The occupation of 12σ in quintet CrS from density matrices under an energy cap

CrS has a bond of 2.12 Å, with z pointing from Cr to S. Ĥ is the Coulomb Hamiltonian of 10 electrons (30 more are frozen) in 9 orbitals: 10σ² 4π⁴ 11σ¹ 1δ² 5π¹ of Hartree–Fock (ROHF) in def2-TZVP, and the 2 virtual combinations closest to the MINAO space. The open π shell mixes σ with δ, and labels give the larger part. Its rounded integrals define a finite-basis problem, not the continuum one. Energies are in mEh, with totals counted from E(ROHF) = −1440.823 Eh. The spin-averaged Fock levels are 10σ −335 (79% on S), 4π −300/−296, 11σ −155 (99% on Cr), 1δ −132/−121, 5π −120/176 and 12σ 56 (72% on Cr). Percentages are uncertified weights of orbitals on atoms and, below, of vectors in excitations i → a of the ROHF determinant (only the largest are listed).

ψ is the lowest of 670 ⁵B₂ states (in C₂v), and A is the occupation of 12σ, the number of electrons in that orbital. Operators are projected on these states. Enclose ⟨A⟩ in ψ by semidefinite programs over the 498 elements of the spin-averaged one- and two-electron density matrices, given the electron number N, the spin S and an upper bound U on the energy. Only the mean of S² is imposed, which is weaker than working in the state of largest S_z. Bounds are rounded outwards. Widths are taken from the printed bounds; other table entries, intermediate steps and diagnostics use unrounded values.

The one-electron matrix of A has the rounded eigenvalues 0 (×8), 1. Filling the unrounded ones from either end with 7 up spins and 3 down spins gives A₋ = 0 ≤ A ≤ A₊ = 2. Every state has ⟨O†O⟩ ≥ 0 for O ~ aa (D), a†a† (Q) and a†a (G), and ⟨O†O + OO†⟩ ≥ 0 for aaa (T1) and a†aa (T2). For O ~ a†a that keep its spin and spatial symmetry, the eigenstate ψ also obeys 8 Brillouin equations ⟨[Ĥ, O]⟩ = 0 (B) and, being the lowest, stability, ⟨[O†, [Ĥ, O]]⟩ ≥ 0 (St). So ⟨A⟩ lies between the extremes of A over all density matrices that pass these tests and have ⟨Ĥ⟩ ≤ U; no gap is needed. With U = −41.58, from full CI, verified dual solutions give these intervals, whose widths are in units of 0.174, the distance from ROHF's 0 to the uncertified true 0.174:
conditions | largest block | seconds | energy ≥ | ⟨A⟩ | width
D and occupations ≤ 2 | 17 | 0.16 | −6141 | [A₋, A₊] | 11
DQ | 17 | 0.28 | −1686 | [A₋, A₊] | 11
DQG | 25 | 0.63 | −75 | [0.01, 0.86] | 4.9
DQG + B | 25 | 0.78 | −75 | [0.01, 0.83] | 4.7
DQG + T1 + T2 | 196 | 17 | −55 | [0.03, 0.58] | 3.2
DQG + T1 + T2 + B | 196 | 22 | −55 | [0.04, 0.55] | 2.9

B removes 3.5% of the DQG width. It cannot raise the energy bound, since the relaxed set is closed under orbital rotations. T1 and T2 take the distance from that bound to U from 33.42 to 13.42, for which a square-root law predicts a width of 0.85×√(13.42/33.42) ≈ 0.54; it is 0.55. Keeping occupations between 0 and 2, DQG + B gives [0.00, 1.06] without D, [0.00, 1.07] without Q and [A₋, A₊] without G.

On states of this N and S, with the squares O†O sorted by O's spin, the DQG certificates read, with rounded multipliers, A − 0.01 ⪰ 0.00115(U − Ĥ) + squares, whose mean in ψ includes 35% from singlet G, 33% from triplet G and 18% from triplet D; and 0.86 − A ⪰ 0.0104(U − Ĥ) + squares, whose mean in ψ includes 75% from singlet G, 11% from triplet Q and 7.9% from singlet Q. DQG's extreme one-electron density matrices (uncertified) differ most in:
element | of A | at the minimum | in ψ | at the maximum
12σ | 1 | 0.012 | 0.174 | 0.859
4π (one orbital) | 0 | 1.962 | 1.992 | 1.692
4π–5π | 0 | 0.098 | 0.012 | 0.282
11σ–12σ | 0 | 0.014 | 0.183 | 0.192
The minimum has |⟨[Ĥ, O]⟩| = 36 for the rotation of 10σ into 12σ, and a violated doublet T2 condition, led by a†(1δ) a(11σ) a(5π). The maximum has |⟨[Ĥ, O]⟩| = 38 for the rotation of 10σ into 12σ, and a violated doublet T2 condition, led by a†(12σ) a(5π) a(4π).

Looser caps give these intervals, beside the extremes over genuine states under the same cap:
cap U | all ⁵B₂ states (uncertified) | DQG | DQG + B | DQG + B + St
none | – | [A₋, A₊] | [A₋, A₊] | [A₋, A₊]
0 (ROHF) | [0.00, 0.82] | [A₋, 1.20] | [A₋, 1.15] | [A₋, 1.14]
−36.3 (CISD) | [0.05, 0.37] | [0.00, 0.92] | [0.00, 0.88] | [0.00, 0.88]
−41.58 (full CI) | [0.1706, 0.1773] | [0.01, 0.86] | [0.01, 0.83] | [0.01, 0.83]